H₄³⁺ as an irregular planar cluster, lowest π state: a lower bound from the local energy, built term by term

An electron moves around these fixed nuclei, with positions (x, y, z) in bohr:
  1: charge 1 at (0, 2.6, 0)
  2: charge 1 at (−2.5, −0.2, 0)
  3: charge 1 at (2.8, −0.4, 0)
  4: charge 1 at (−0.3, −2, 0)
E is the lowest level that is odd in z. In atomic units, without the constant repulsion between the nuclei, H = −∇²/2 + V, where V is the sum over the nuclei of −(charge)/(distance from the nucleus). The lowest such state is χ = z times a positive function, as it has no nodes beyond those that its symmetry forces. Since ∇²χ = 0, ∇²(χf) = χΔf, where Δf = ∇²f + 2∇χ·∇f/χ.
A variational calculation with many Gaussians gives E ≈ −0.8714 (computed). The task is to prove a lower bound without a basis set.

Terms that are alike share a coefficient, and are written as sums:
  Σ is over all the nuclei
  Σ_A is over nucleus 1
  Σ_B is over nucleus 2
  Σ_C is over nucleus 3
  Σ_D is over nucleus 4
  Σ_K is over the pair (2, 4), 2.8 apart
  Σ_L is over the pair (3, 4), 3.5 apart
  Σ_M is over the pair (1, 2), 3.8 apart
  Σ_N is over the pair (1, 3), 4.1 apart
  Σ_O is over the pair (1, 4), 4.6 apart
  Σ_T is over the triple (1, 2, 4)
  Σ_U is over the triple (1, 3, 4)
Inside a sum, a, b and d are the electron's distances from the first, second and third nucleus. So |∇a| = 1 and Δa = 4/a, and c = ∇a·∇b is the cosine of the angle between the directions to the two nuclei. Also r² = x² + y² + z².

The local energy of φ = χ exp(−S) is
  W = Hφ/φ = V + ΔS/2 − |∇S|²/2.
For any state ψ of this symmetry, integration by parts gives ⟨ψ|H − W|ψ⟩ = ∫|∇ψ − ψ∇φ/φ|²/2 ≥ 0, so E ≥ inf W (Barta's inequality). Here S must be finite inside the region. It may have cusps, but no kink across a surface, which would add a delta function to W. W is concave in the coefficients of S, so optimizing them is a convex problem with one constraint for each configuration, and only a few constraints are active. Adding a multiple of f to S changes W at the rate Δf/2 − ∇S·∇f. It can raise the best bound by at most its coefficient times the sum of these rates, weighted by the active constraints' Lagrange multipliers. Limits are for ε → 0⁺. Where W diverges, the constraint is that its leading coefficient is not negative, and the rates are those of that coefficient. The rates use the printed coefficients. Multipliers and optimized values are only computed. The multipliers add up to 1, apart from those where W diverges, and negligible ones are left out. “Proved” means that W ≥ the bound was verified for all configurations by interval arithmetic on boxes, with 1/r as a coordinate far away, and with each pole bounded through its coefficient. Proved bounds are rounded down, and the gaps and their percentages come from the bounds and E as printed.

Start with S = α Σ_A(a) + β Σ_B(a) + γ Σ_C(a) + δ Σ_D(a), a product of orbitals on all the nuclei. W's poles at the nuclei must not be negative, so α ≥ 1/2, β ≥ 1/2, γ ≥ 1/2 and δ ≥ 1/2. But far away all the ∇a are parallel, so |∇S|² tends to at least 4, and the best bound is only −2. S needs each cusp only near its own nucleus.

Each new term comes from a scan of simple ones, with additive constants sized from the variational calculation. Every candidate in turn is added, with all the coefficients roughly optimized, and one is picked by how close its bound comes to the computed E, with a penalty for a long formula. The other candidates shown are sampled afterwards, favouring those that gain, but leaving out any that beat it or nearly tie. Pairs of the candidates shown are tried too, though some may be skipped. A pair is kept only if it looks clearly better than those tried that include the term picked and have no tiny coefficient. The search also tries dropping a term that it added earlier, or changing any additive constant in it. These tries are reported only when they are adopted.

Round 1. About 340 candidates are tried for a term ηf, including these:
  f = Σ_L((a − b)⁴), Δf = Σ_L(16(a − b)³/a − 16(a − b)³/b + 24(1 − c)(a − b)²).
  f = ln(Σ(exp(−0.5a))), for which, with m for the sum, ∇m = Σ((−0.5 exp(−0.5a))∇a), Δm = Σ((0.25 − 2/a) exp(−0.5a)) and Δf = Δm/m − |∇m|²/m².
  f = Σ_N(a/(3 + b)), Δf = Σ_N(4/(a(3 + b)) − 4a/(b(3 + b)²) − 2c/(3 + b)² + 2a/(3 + b)³).
  f = Σ_N(a/(1 + b)), Δf = Σ_N(4/(a(1 + b)) − 4a/(b(1 + b)²) − 2c/(1 + b)² + 2a/(1 + b)³).
With all the coefficients optimized again:
  f | best η | bound
  Σ_L((a − b)⁴) | −0.0020 | −1.451
  ln(Σ(exp(−0.5a))) | −1.1 | −0.889
  Σ_N(a/(3 + b)) | −3.0 | −1.543
  Σ_N(a/(1 + b)) | −0.11 | −1.752
Keep ln(Σ(exp(−0.5a))), so that S = α Σ_A(a) + β Σ_B(a) + γ Σ_C(a) + δ Σ_D(a) + η ln(Σ(exp(−0.5a))).
With η = −1.14, δ = 0.174, γ = 0.11, β = 0.146 and α = 0.117, E ≥ −0.8902 is proved, which leaves a gap of 0.019 to the computed E.
At the optimum, the active constraints are:
  (1) (−0.15, −0.2, 2.28), 2.9 from nucleus 4: multiplier 0.76
  (2) (−0.5, −3.4, 0), 1.4 from nucleus 4: multiplier 0.1
  (3) (−3.7, −0.2, 0), 1.2 from nucleus 2: multiplier 0.07
  (4) (0.2, 3.7, 0), 1.1 from nucleus 1: multiplier 0.04
  (5) (3.9, −0.4, 0), 1.1 from nucleus 3: multiplier 0.03

Round 2. About 280 candidates are tried for a term ζf, including these:
  f = Σ_O(b/(10 + a)), Δf = Σ_O(4/(b(10 + a)) − 4b/(a(10 + a)²) − 2c/(10 + a)² + 2b/(10 + a)³).
  f = Σ_T(abd/(a + b + d)²).
  f = Σ_B(√(20 + a²)), Δf = Σ_B(5/√(20 + a²) − a²/((20 + a²)√(20 + a²))).
  f = Σ_N(ln(2 + ab)), Δf = Σ_N(4a/(b(2 + ab)) + 4b/(a(2 + ab)) + 2c/(2 + ab) − a²/(2 + ab)² − b²/(2 + ab)² − 2abc/(2 + ab)²).
  f = Σ_M((a − b)²/(a + b)²), Δf = Σ_M(8(a − b)/(a(a + b)²) − 8(a − b)/(b(a + b)²) + 4(1 − c)/(a + b)² − 8(a − b)²/(a(a + b)³) − 8(a − b)²/(b(a + b)³) + 12(1 + c)(a − b)²/(a + b)⁴).
  f = √(20 + r²), Δf = 5/√(20 + r²) − r²/((20 + r²)√(20 + r²)).
With all the coefficients optimized again:
  f | rates at (1), (2), (3), (4), (5) | weighted sum | best ζ | bound
  Σ_O(b/(10 + a)) | 0.0034, 0.025, −0.022, −0.10, −0.028 | −0.0013 | −1.0 | −0.8887
  Σ_T(abd/(a + b + d)²) | −0.016, 0.034, 0.061, 0.096, −0.068 | −0.0027 | no gain (meaning under about 1% of what is left to gain)
  Σ_B(√(20 + a²)) | 0.085, −0.13, 0.26, −0.34, −0.60 | 0.038 | 0.11 | −0.8879
  Σ_N(ln(2 + ab)) | −0.0075, −0.20, −0.22, 0.22, 0.23 | −0.025 | −0.017 | −0.8895
  Σ_M((a − b)²/(a + b)²) | 0.026, 0.0015, −0.11, −0.16, 0.0011 | 0.0058 | no gain
  √(20 + r²) | 0.13, −0.21, −0.27, −0.27, −0.32 | 0.039 | 0.33 | −0.8844
Keep √(20 + r²), so that S = α Σ_A(a) + β Σ_B(a) + γ Σ_C(a) + δ Σ_D(a) + η ln(Σ(exp(−0.5a))) + ζ√(20 + r²).
With ζ = 0.3, η = −1.4, δ = 0.1, γ = 0.02, β = 0.055 and α = 0.041, E ≥ −0.8849 is proved, which leaves a gap of 0.014.
At the optimum, the active constraints are:
  (1) (0.1, 0.1, 1.5), 2.6 from nucleus 4: multiplier 0.37
  (2) (−2.6, −2.6, 0), 2.4 from nuclei 2 and 4: multiplier 0.36
  (3) (2.8, 2.4, 0), 2.8 from nuclei 1 and 3: multiplier 0.27

Round 3. About 280 candidates are tried for a term κf, including these:
  f = x/√(5 + r²), Δf = 3r²x/((5 + r²)²√(5 + r²)) − 7x/((5 + r²)√(5 + r²)).
  f = Σ_K(1/(a + b)), Δf = Σ_K(−4/(a(a + b)²) − 4/(b(a + b)²) + 4(1 + c)/(a + b)³).
  f = ln(Σ(exp(−a))), for which, with m for the sum, ∇m = Σ((−exp(−a))∇a), Δm = Σ((1 − 4/a) exp(−a)) and Δf = Δm/m − |∇m|²/m².
  f = (x³ − 3xy²)/(20 + r²)³, Δf = −66x³/(20 + r²)⁴ + 198xy²/(20 + r²)⁴ + 48r²x³/(20 + r²)⁵ − 144r²xy²/(20 + r²)⁵.
  f = Σ_L((a − b)³), Δf = Σ_L(−12a²/b + 48a + 12b²/a − 48b − 12ac + 12bc).
  f = Σ_M(b/(10 + a)), Δf = Σ_M(4/(b(10 + a)) − 4b/(a(10 + a)²) − 2c/(10 + a)² + 2b/(10 + a)³).
One more from the sample is left out, because its weighted sum of rates is unreliable.
With all the coefficients optimized again:
  f | rates at (1), (2), (3) | weighted sum | best κ | bound
  x/√(5 + r²) | −0.047, 0.11, −0.12 | −0.010 | −0.028 | −0.8843
  Σ_K(1/(a + b)) | −0.0024, 0.017, 0.011 | 0.0082 | 0.10 | −0.8838
  ln(Σ(exp(−a))) | −0.023, 0.12, 0.19 | 0.086 | 0.13 | −0.8780
  (x³ − 3xy²)/(20 + r²)³ | 0.00000083, −0.00082, 0.00060 | −0.00013 | −3.3 | −0.8841
  Σ_L((a − b)³) | 2.3, −20, 9.6 | −3.8 | −0.00030 | −0.8836
  Σ_M(b/(10 + a)) | 0.013, 0.0093, −0.047 | −0.0045 | −0.24 | −0.8834
Keep ln(Σ(exp(−a))), so that S = α Σ_A(a) + β Σ_B(a) + γ Σ_C(a) + δ Σ_D(a) + η ln(Σ(exp(−0.5a))) + ζ√(20 + r²) + κ ln(Σ(exp(−a))).
With κ = 0.13, ζ = 0.38, η = −1.86, δ = 0.06, γ = −0.018, β = 0.021 and α = −0.002, E ≥ −0.8783 is proved, which leaves a gap of 0.0069.
At the optimum, the active constraints are:
  (1) (0, −0.4, 1), 1.9 from nucleus 4: multiplier 0.26
  (2) (0, −1.9, 2.3), 2.3 from nucleus 4: multiplier 0.25
  (3) (−3.6, 1.5, 0), 2.0 from nucleus 2: multiplier 0.21
  (4) (3.7, 1.7, 0), 2.3 from nucleus 3: multiplier 0.15
  (5) (0.8, −4.1, 0), 2.4 from nucleus 4: multiplier 0.07
  (6) (−1.5, 0.2, 1.4), 1.8 from nucleus 2: multiplier 0.06

Round 4. About 270 candidates are tried for a term νf, including these:
  f = ln(2 Σ_A(exp(−a)) + Σ_B(exp(−a)) + Σ_C(exp(−a)) + Σ_D(exp(−a))).
  f = ln(Σ(1/(30 + a²))), for which, with m for the sum, ∇m = Σ((−2a/(30 + a²)²)∇a), Δm = Σ(8a²/(30 + a²)³ − 10/(30 + a²)²) and Δf = Δm/m − |∇m|²/m².
  f = Σ_U(ln(a² + b² + d²)).
  f = ln(Σ_A(exp(−a)) + Σ_B(exp(−a)) + Σ_C(exp(−a)) + 0.5 Σ_D(exp(−a))).
  f = Σ_T(1/(a + b + d)).
  f = z²/(20 + r²), Δf = 6/(20 + r²) − 18z²/(20 + r²)² + 8r²z²/(20 + r²)³.
With all the coefficients optimized again:
  f | rates at (1), (2), (3), (4), (5), (6) | weighted sum | best ν | bound
  ln(2 Σ_A(exp(−a)) + Σ_B(exp(−a)) + Σ_C(exp(−a)) + Σ_D(exp(−a))) | −0.23, 0.16, 0.13, 0.20, 0.28, −0.22 | 0.044 | 0.034 | −0.8777
  ln(Σ(1/(30 + a²))) | −0.093, 0.014, 0.035, 0.040, 0.060, −0.056 | −0.0065 | −0.53 | −0.8760
  Σ_U(ln(a² + b² + d²)) | 0.52, −0.086, −0.20, −0.17, −0.21, 0.094 | 0.037 | no gain
  ln(Σ_A(exp(−a)) + Σ_B(exp(−a)) + Σ_C(exp(−a)) + 0.5 Σ_D(exp(−a))) | −0.20, 0.21, 0.059, 0.12, 0.32, −0.34 | 0.033 | 0.046 | −0.8776
  Σ_T(1/(a + b + d)) | −0.0239, 0.00803, 0.0104, 0.00735, 0.0103, −0.0149 | −0.0011 | no gain
  z²/(20 + r²) | 0.083, −0.043, 0.085, 0.082, 0.080, 0.033 | 0.049 | 0.074 | −0.8758
Keep z²/(20 + r²), so that S = α Σ_A(a) + β Σ_B(a) + γ Σ_C(a) + δ Σ_D(a) + η ln(Σ(exp(−0.5a))) + ζ√(20 + r²) + κ ln(Σ(exp(−a))) + νz²/(20 + r²).
With ν = 0.07, κ = 0.08, ζ = 0.428, η = −1.632, δ = 0.058, γ = −0.009, β = 0.031 and α = −0.001, E ≥ −0.8761 is proved, which leaves a gap of 0.0047.

So far, S = −0.001 Σ_A(a) + 0.031 Σ_B(a) − 0.009 Σ_C(a) + 0.058 Σ_D(a) − 1.632 ln(Σ(exp(−0.5a))) + 0.428√(20 + r²) + 0.08 ln(Σ(exp(−a))) + 0.07z²/(20 + r²)
gives E ≥ −0.8761. The gap is 0.54% of the binding energy, −E.

The search went further. Those steps are left out, as each gained little or was not proved, but they did lead to a better bound. The best one proved is E ≥ −0.8755, which leaves a gap of 0.0041, and comes from
  S = −0.0064 Σ_A(a) + 0.0347 Σ_B(a) − 0.006 Σ_C(a) + 0.058 Σ_D(a) − 1.66 ln(Σ(exp(−0.5a))) + 0.42√(20 + r²) + 0.09 ln(Σ(exp(−a))) + 0.07z²/(20 + r²) + 0.00013 Σ_M((a − b)³).